A donor beside a square quantum well in a magnetic field

An electron between hard walls at z = 0 and 1.5 has H = ½(p + A)² − 1/r, with r measured from z = −0.375 on the axis, and A = (−y, x), in effective atomic units. In the continuum, enclose E, the lowest level with L_z = −1, measured from (2/9)π² + 1.

Bounds are rounded outwards (lower ones down, upper ones up), with the costs Δ rounded down, and θ and the lowest K up. Percentages come from the printed bounds, and the one after “at most” is rounded up.

With ρ the distance in the plane, 1/r ≤ 1/ρ, and dropping the diamagnetic term gives the two-dimensional level n = 3/2, E ≥ −2/9 − 2, the last term being B(L_z − 1)/2.

Subband n is sin(nπz/1.5). The next six subbands, 2, 3, 4, 5, 6 and 7, cost 3, 8, 15, 24, 35 and 48 times (2/9)π² more than the lowest, or at least Δ = 6.57, 17.5, 32.8, 52.6, 76.7 and 105. Hydrogen's ground state and the diamagnetic inequality give ⟨1/r⟩ ≤ √(2⟨K⟩) for the whole kinetic energy K. The ratio of that bound to K's excess over the threshold falls as K grows. So in the higher subbands it is greatest at their lowest K, about 9.78, where it's √19.56/6.57 ≤ θ = 0.68. So 0.32Δ is left after the attraction. Let V(ρ) be the elements of 1/r from the lowest subband, with V₁ the diagonal one. Keeping that subband alone, the planar well of depth V₁ bounds E from above. Completing a square with each higher subband's remaining cost gives the deeper well W = V₁ + ΣV²/(0.32Δ), which bounds it from below. The table shows three of the V. Its W sums five, unrounded, and charges the rest of the variance to the sixth Δ.
ρ | 1/ρ | V₁ | V to 2 | V to 3 | V to 4 | variance of 1/r | W | 1.95/ρ − 1.729 + 0.5ρ²
0.06 | 16.7 | 0.948 | 0.25 | 0.076 | 0.044 | 0.070 | 0.978 | 30.8
0.09 | 11.1 | 0.945 | 0.25 | 0.075 | 0.044 | 0.068 | 0.975 | 19.9
0.1 | 10.0 | 0.944 | 0.24 | 0.074 | 0.043 | 0.068 | 0.974 | 17.8
0.2 | 5.00 | 0.929 | 0.23 | 0.067 | 0.038 | 0.061 | 0.956 | 8.04
0.4 | 2.50 | 0.876 | 0.19 | 0.047 | 0.026 | 0.041 | 0.895 | 3.23
0.5 | 2.00 | 0.843 | 0.17 | 0.036 | 0.020 | 0.032 | 0.858 | 2.30
0.8 | 1.25 | 0.738 | 0.12 | 0.015 | 0.0097 | 0.014 | 0.744 | 1.03
1 | 1.00 | 0.671 | 0.088 | 0.0073 | 0.0062 | 0.0079 | 0.675 | 0.721
2 | 0.500 | 0.435 | 0.024 | −0.0011 | 0.0015 | 6.0e-4 | 0.435 | 1.25
3 | 0.333 | 0.311 | 0.0091 | −8.2e-4 | 6.2e-4 | 8.3e-5 | 0.311 | 3.42
The last column is proved to exceed W, so E ≥ −2 + 1.729 − 1.95²/(2·1.5²) ≥ −1.116. The mean squared separation along z is 2.25·(31/48 − 0.5/π²) ≈ 1.34, so far out V₁ ≈ 1/ρ − 0.670/ρ³.

Fine staircases put V₁'s level between −0.60008 and −0.59984, so E ≤ −0.59984. All the V² add up to the variance of 1/r in the lowest subband, so W's sum can stop after a few terms, with the remainder charged to the next Δ:
terms | next Δ | lower | gap/binding | seconds
0 | 6.57 | −0.60364 | 0.63% | 0.4
1 | 17.5 | −0.60356 | 0.62% | 0.4
2 | 32.8 | −0.60356 | 0.62% | 0.4
3 | 52.6 | −0.60356 | 0.62% | 0.4
5 | 105 | −0.60356 | 0.62% | 0.4
So one subband misses at most 0.63% of the binding energy, which is taken at the upper bound. The staircases' own error is 6.5% of the last gap.

The one-subband state has ⟨ρ⟩ ≈ 1.28 and ⟨V₁⟩ ≈ 0.607, and ⟨V²⟩/Δ is 0.0072/6.57 ≈ 0.0011 for 2, 1.7e-4/17.5 ≈ 9.7e-6 for 3, 6.4e-5/32.8 ≈ 2.0e-6 for 4, 6.7e-6/52.6 ≈ 1.3e-7 for 5 and 4.9e-6/76.7 ≈ 6.4e-8 for 6 (uncertified).

Moving the donor (at the centre only odd n couple):
its z | θ | lower | upper | gap/binding
0.75 | 0.37 | −0.90209 | −0.90052 | 0.17%
0.5625 | 0.68 | −0.89007 | −0.88318 | 0.78%
0.375 | 0.68 | −0.8489 | −0.8373 | 1.4%
0.1875 | 0.68 | −0.7870 | −0.7766 | 1.3%
0 | 0.68 | −0.72057 | −0.71321 | 1.0%
−0.375 | 0.68 | −0.60356 | −0.59984 | 0.62%